Two electrons on a 3-sphere, between two solvable couplings

Two electrons on the surface of a 3-sphere in ℝ⁴ have H = −½(∇₁² + ∇₂²) + V, with V = 20/r along the chord r, for unit radius. For a radius of 20 bohr the energy is E/400 hartree. E is the lowest level of symmetry ³P°, whose states are functions of r times z₁ − z₂.

Bounds are rounded outwards (lower ones down, upper ones up), and λ's fraction of the way between the solvable couplings is rounded down. Relative errors come from the printed numbers.

Write the state as f(r) times the free state with orbital momenta 0 and 1. On f, H = 3/2 + K + V, and means ⟨…⟩ have the weight r⁴(4 − r²)^(1/2) on [0, 2]. Here Krᵏ = ¼k(k + 6) rᵏ − k(k + 3) rᵏ⁻². With V = λ/r and ε = E − 3/2, f = Σcₖrᵏ needs k(k + 3)cₖ = λcₖ₋₁ + [¼(k − 2)(k + 4) − ε]cₖ₋₂, with c₀ = 1.

To end at degree 4 the series needs ε = 10, and then c₁ = (1/4)λ, c₂ = −1 + (1/40)λ², c₃ = −(49/288)λ + (1/720)λ³, c₄ = 3/14 − (461/40320)λ² + (1/20160)λ⁴ and c₅ = (6187/322560)λ − (643/1612800)λ³ + (1/806400)λ⁵. The largest zero of c₅, λ² = 643/4 + √(165969/16), λ ≈ 16.20488, gives the nodeless ground state f ≈ 1 + 4.051r + 5.565r² + 3.153r³ + 0.6324r⁴.

To end at degree 5 the series needs ε = 55/4, and then c₁ = (1/4)λ, c₂ = −11/8 + (1/40)λ², c₃ = −(35/144)λ + (1/720)λ³, c₄ = 429/896 − (701/40320)λ² + (1/20160)λ⁴, c₅ = (17581/322560)λ − (1093/1612800)λ³ + (1/806400)λ⁵ and c₆ = −715/21504 + (38611/17418240)λ² − (199/12441600)λ⁴ + (1/43545600)λ⁶. The largest zero of c₆, λ ≈ 22.67774, gives likewise f ≈ 1 + 5.669r + 11.48r² + 10.69r³ + 4.657r⁴ + 0.7701r⁵.

ε(λ) is concave, being a minimum of linear functions, and λ = 20 lies at least 0.58631 of the way from 16.20488 to 22.67774, so ε ≥ 10 + 0.58631 × 15/4 ≥ 12.1986. The two exact states, used as trial states, give the tangents 10 + 3.79512 × 0.585393 ≤ 12.2217 and 55/4 − 2.67774 × 0.574076 ≤ 12.2128, whose slopes are their means of 1/r.

At λ = 20 itself, take ε = 12.13, the best from a scan, and stop at degree 5, working with exact coefficients and rounding only for display:
f ≈ 1 + 5r + 8.787r² + 6.88r³ + 2.3629r⁴ + 0.25610r⁵
(K + V − 12.13)f ≈ 0.08896r⁴ + 0.4149r⁵.
Both are positive, so Barta gives ε ≥ 12.13.
With 12.79 and degree 4:
f ≈ 1 + 5r + 8.721r² + 6.6233r³ + 1.9932r⁴
(K + V − 12.79)f ≈ −0.1413r³ − 5.561r⁴.
Their signs differ everywhere, so the mean energy is lower and ε ≤ 12.79.

⟨Krᵏ⟩ = 0 and ⟨r⟩ = μ = (512/105)/π ≈ 1.552140 give ⟨r²⟩ = 5/2, ⟨r³⟩ = (8/3)μ, ⟨r⁴⟩ = 7, ⟨r⁵⟩ = (256/33)μ, ⟨r⁶⟩ = 21, ⟨r⁷⟩ = (10240/429)μ and ⟨r⁸⟩ = 66, and so on. So Barta's unrounded f has ⟨f²⟩ ≈ 7395.1, mean 12.13 + 0.07743872 and variance 0.0002499. The series ends at degree 6 with one change of sign at λ ≈ 18.98, where the second level is therefore at least 18, and it rises with λ, so Temple subtracts 0.0002499/(18 − 12.20743872).

Against the estimate ε ≈ 12.20740020 from 14 powers:
method | ε | relative error
chord | ≥ 12.1986 | 0.072%
series of degree 5 | ≥ 12.13 | 0.63%
Temple | ≥ 12.2073955 | 3.9×10⁻⁵%
better tangent | ≤ 12.2128 | 0.044%
series of degree 4 | ≤ 12.79 | 4.8%
mean of Barta's f | ≤ 12.207439 | 0.00032%
Hence 13.7073955 ≤ E ≤ 13.707439.